Closed-walk bounds for the Γ-matrix Kitaev model on the pendant-spin hyperkagome lattice, K = (3, 1)

Spins 3/2, each with five anticommuting Hermitian matrices Γ that square to 1, sit on the infinite hyperkagome lattice with one extra site hanging from every site. Its 3D cell has twelve sites (A1 to A6, B1 to B6), and A4(0,1,0) is A4 shifted by (0,1,0) cells. Each cell's 18 bonds form two symmetry classes:
class 1, K₁ = 3: A1–A2, A1–A3, A1–A4, A1–A5, A2–A4(0,1,0), A2–A5, A2–A6(0,1,0), A3–A4, A3–A5(0,0,1), A3–A6(−1,0,0), A4–A6, A5–A6(−1,0,−1) (making a connected net)
class 2, K₂ = 1: A1–B1, A2–B3, A3–B5, A4–B4, A5–B2, A6–B6 (to the pendant sites, making dimers)
A site uses a different Γ for each of its bonds in H = Σ K ΓᵢΓⱼ. Bound the ground-state energy per site, e, without assuming a flux sector.

Bounds are rounded outwards (lower ones down, upper ones up). Gaps come from the printed bounds.

Kitaev's mapping turns H into free Majorana fermions with conserved bond signs uᵢⱼ = −uⱼᵢ = ±1. For the best signs, e = −⟨|ε|⟩/2, averaged over the eigenvalues ε of Mᵢⱼ = iKuᵢⱼ. Row sums show |ε| ≤ 13. The moments μₙ = ⟨εⁿ⟩ count closed walks, and odd loops cancel against their reverses. Let w₁ be the mean product of iu around these loops, from −1 (π flux) to 1:
w₁: A1–A4–A6–A3(1,0,0)–A1(1,0,0)–A5(1,0,0)–A6(0,0,−1)–A4(0,0,−1)–A3(0,0,−1)–A5, six decagons a cell
With ΣK² = 37 at A1 and 1 at B1,
  μ₂ = 19
  μ₄ = 1207
  μ₆ = 90073
  μ₈ = 7235695
  μ₁₀ = 607089619 + 590490w₁
  μ₁₂ = 52436082241 + 198404640w₁ + 286978140v
where −1 ≤ v ≤ 1 averages the 270 further loops a cell that 12 steps can trace.

Cauchy–Schwarz gives e ≥ −√μ₂/2 ≥ −2.1795. An even polynomial that touches t = |ε| from above at 2 and 9 uses more:
  45036 + 13435t² − 188t⁴ + t⁶ − 47916t = (t − 2)²(t − 9)²(139 + 22t + t²) ≥ 0.
Averaging gives 47916⟨|ε|⟩ ≤ 163458 for any flux. So e ≥ −9081/5324 > −1.7057.

For a trial sector, take u = 1 along each bond as listed, but −1 on A2–A6(0,1,0), A4–A6, A1(0,0,1)–A5(0,0,1) and A3(0,0,1)–A5(0,0,2), repeated by (1,1,0), (1,0,1) and (0,1,1). Then w₁ = 1/3, and this sector has μ₄ = 1207 and μ₆ = 90073. Hölder's inequality gives e ≤ −√(μ₂³/μ₄)/2 ≤ −1.1919, and polynomials under |ε| of degree 8, 12 and 32 give −1.3070, −1.3487 and −1.3975. An uncertified band sum is −1.4397.

Any even polynomial above |ε| on [0, 13] bounds e from below once every loop is given its worst flux. A linear program picks one of each degree, and Sturm's theorem checks it. The last two columns describe the uncertified optimum, and like the gap they use the loop relations.
degree | loop types | e ≥ | with loop relations | relative gap to −1.3975 | touches at t | w₁
2 | 0 | −2.1795 | −2.1795 | 56% | 4.4 | –
4 | 0 | −1.9969 | −1.9969 | 43% | 3.7, 13.0 | –
6 | 0 | −1.7017 | −1.7017 | 22% | 2.0, 8.7 | –
8 | 0 | −1.6684 | −1.6684 | 19% | 1.8, 8.4, 13.0 | –
10 | 1 | −1.5851 | −1.5851 | 13% | 1.3, 6.7, 9.4 | 1
12 | 16 | −1.5842 | −1.5768 | 13% | 1.2, 6.5, 9.3, 13.0 | 0.5
14 | 77 | −1.5829 | −1.5624 | 12% | 1.1, 5.9, 8.2, 9.6 | 0.01
The 498 loop relations at degree 14 are among the linear inequalities that follow when two loops' signs fix that of a third.

The best lower bound is the table's entry for degree 14 with loop relations, from a separate polynomial that isn't printed. So −1.5624 ≤ e ≤ −1.3975. The 0.1649 between the bounds is too wide for this energy argument to fix the sign of w₁.